Making a bootstrap see the offset charge of a circuit of four Josephson junctions on three islands

Superconducting islands 1, 2 and 3 and the ground, 0, are joined by the junctions 1–3 (area 0.5), 2–0, 2–3 and 3–0 (area 0.5). A junction of the default area, 1, has capacitance C and Josephson energy 0.25, in units of e²/2C. A further capacitance C joins each of 1–0, 2–0 and 3–0. H = 4(n − g)ᵀc⁻¹(n − g) + V, where c is the capacitance matrix in units of C, nⱼ = −i ∂/∂φⱼ counts Cooper pairs, with no cut-off, the offset charges are g = (0.1, 0, 0), and
  V = −0.25 cos φ₂ − 0.125 cos φ₃ − 0.125 cos(φ₁ − φ₃) − 0.25 cos(φ₂ − φ₃).
Bound the ground energy E₀.

Bounds, including those on the charging energy, ε and the shift, are rounded outwards (lower ones down, upper ones up). Gaps and percentages come from the printed numbers.

Here c = [1.5, 0, −0.5; 0, 3, −1; −0.5, −1, 3], so the charging energy at g = 0 is (128n₁² + 16n₁n₂ + 48n₁n₃ + 68n₂² + 48n₂n₃ + 72n₃²)/45. With the offsets it is (3200n₁² + 400n₁n₂ + 1200n₁n₃ + 1700n₂² + 1200n₂n₃ + 1800n₃² − 640n₁ − 40n₂ − 120n₃ + 32)/1125. With uⱼ = exp(iφⱼ), n − g has the same commutators as n, so squares alone can't prove more than the ground energy at g = 0. But charges are integers, which makes each of these products P nonnegative:
  n₁(n₁ − 1), n₂(n₂ − 1), n₃(n₃ − 1), (n₁ + n₂)(n₁ + n₂ − 1), (n₁ + n₃)(n₁ + n₃ − 1), (n₂ + n₃)(n₂ + n₃ − 1), (n₁ − n₃)(n₁ − n₃ − 1), (n₁ − n₂)(n₁ − n₂ − 1), (n₂ − n₃)(n₂ − n₃ − 1), (n₁ + n₂ + n₃)(n₁ + n₂ + n₃ − 1)

Subtracting
  0.5n₁(n₁ − 1)
leaves the charging energy (5275n₁² + 800n₁n₂ + 2400n₁n₃ + 3400n₂² + 2400n₂n₃ + 3600n₃² − 155n₁ − 80n₂ − 240n₃ + 64)/2250, which is at least 0.0265 for all real n. Its offset can only raise the energy, so E₀ ≥ 0.0265 + min ε, where ε is the local energy of any exp F under (211n₁² + 32n₁n₂ + 96n₁n₃ + 136n₂² + 96n₂n₃ + 144n₃²)/90 + V. Take
  F = 0.16 cos φ₂ + 0.09 cos φ₃ + 0.04 cos(φ₁ − φ₃) + 0.12 cos(φ₂ − φ₃)
  ∂₁F = −0.04 sin(φ₁ − φ₃)
  ∂₂F = −0.16 sin φ₂ − 0.12 sin(φ₂ − φ₃)
  ∂₃F = −0.09 sin φ₃ + 0.04 sin(φ₁ − φ₃) + 0.12 sin(φ₂ − φ₃)
  ε = (−9640 − 864 cos φ₁ − 4442 cos φ₂ + 51 cos φ₃ − 2225 cos(φ₁ − φ₃) − 768 cos(φ₁ − φ₂) + 4352 cos 2φ₂ + 1728 cos(φ₂ + φ₃) − 2778 cos(φ₂ − φ₃) + 1458 cos 2φ₃ − 512 cos(φ₁ + φ₂ − φ₃) + 864 cos(φ₁ − 2φ₃) + 512 cos(φ₁ − φ₂ − φ₃) + 4224 cos(2φ₂ − φ₃) + 2592 cos(φ₂ − 2φ₃) + 518 cos(2φ₁ − 2φ₃) + 768 cos(φ₁ + φ₂ − 2φ₃) + 3312 cos(2φ₂ − 2φ₃))/225000
A sum of squares proves ε ≥ −0.106, so E₀ ≥ −0.0795. On the charge states (0, −1, 0), (0, −1, 1), (0, 0, 0), (0, 0, 1), (0, 1, −1), (0, 1, 0),
  H = [1772/1125, −0.0625, −0.125, 0, 0, 0; −0.0625, 2252/1125, −0.125, −0.125, 0, 0; −0.125, −0.125, 32/1125, −0.0625, −0.125, −0.125; 0, −0.125, −0.0625, 1712/1125, 0, −0.125; 0, 0, −0.125, 0, 2.144, −0.0625; 0, 0, −0.125, −0.125, −0.0625, 1.504],
and the vector (0.08, 0.07, 1, 0.05, 0.06, 0.09) gives E₀ ≤ −0.0122.

Level L imposes ⟨O†O⟩ ≥ 0 on products of up to L of V's exponentials, or up to L − 1 and one charge, and ⟨O†PO⟩ ≥ 0 on products of up to L − 1. The duals are checked exactly. The gap is the distance to the best upper bound, relative to the shift E₀(g) − E₀(0) ≈ 0.0283.

L | free moments | lower bound without P | with P | gap | seconds
1 | 38 | −0.094 | −0.069 | 1.8 | 0.08
2 | 340 | −0.04726 | −0.01897 | 0.014 | 9

A trial state with all |nⱼ| ≤ 9 gives E₀ ≤ −0.01858. At g = 0, the last bound without P and a similar trial state put E₀(0) in [−0.04726, −0.04690], so the shift lies in [0.02793, 0.02868].

kept at level 2 (selected cases) | lower bound | part of the full gain
no P | −0.04726 | 0%
only ⟨P⟩ ≥ 0 | −0.02049 | 94.6%
only single islands' P | −0.01899 | 99.93%
only P = n₁(n₁ − 1) | −0.02066 | 94.0%
only P = n₂(n₂ − 1) | −0.04726 | 0%
only P = n₃(n₃ − 1) | −0.04726 | 0%
only P = (n₁ + n₂)(n₁ + n₂ − 1) | −0.03898 | 29.3%
only P = (n₁ + n₃)(n₁ + n₃ − 1) | −0.03630 | 38.7%
only P = (n₂ + n₃)(n₂ + n₃ − 1) | −0.04726 | 0%
only P = (n₁ + n₂ + n₃)(n₁ + n₂ + n₃ − 1) | −0.03890 | 29.6%
everything | −0.01897 | 100%

The last optimum without P has ⟨n⟩ = g, and its least ⟨P⟩ is ⟨n₁(n₁ − 1)⟩ = −0.089, which no integer charge allows.

As the first offset varies:

g₁ | E₀, from level 2 and a trial state
0 | [−0.04726, −0.04690]
0.2 | [0.06595, 0.06638]
0.3 | [0.20745, 0.20793]
0.4 | [0.40535, 0.40589]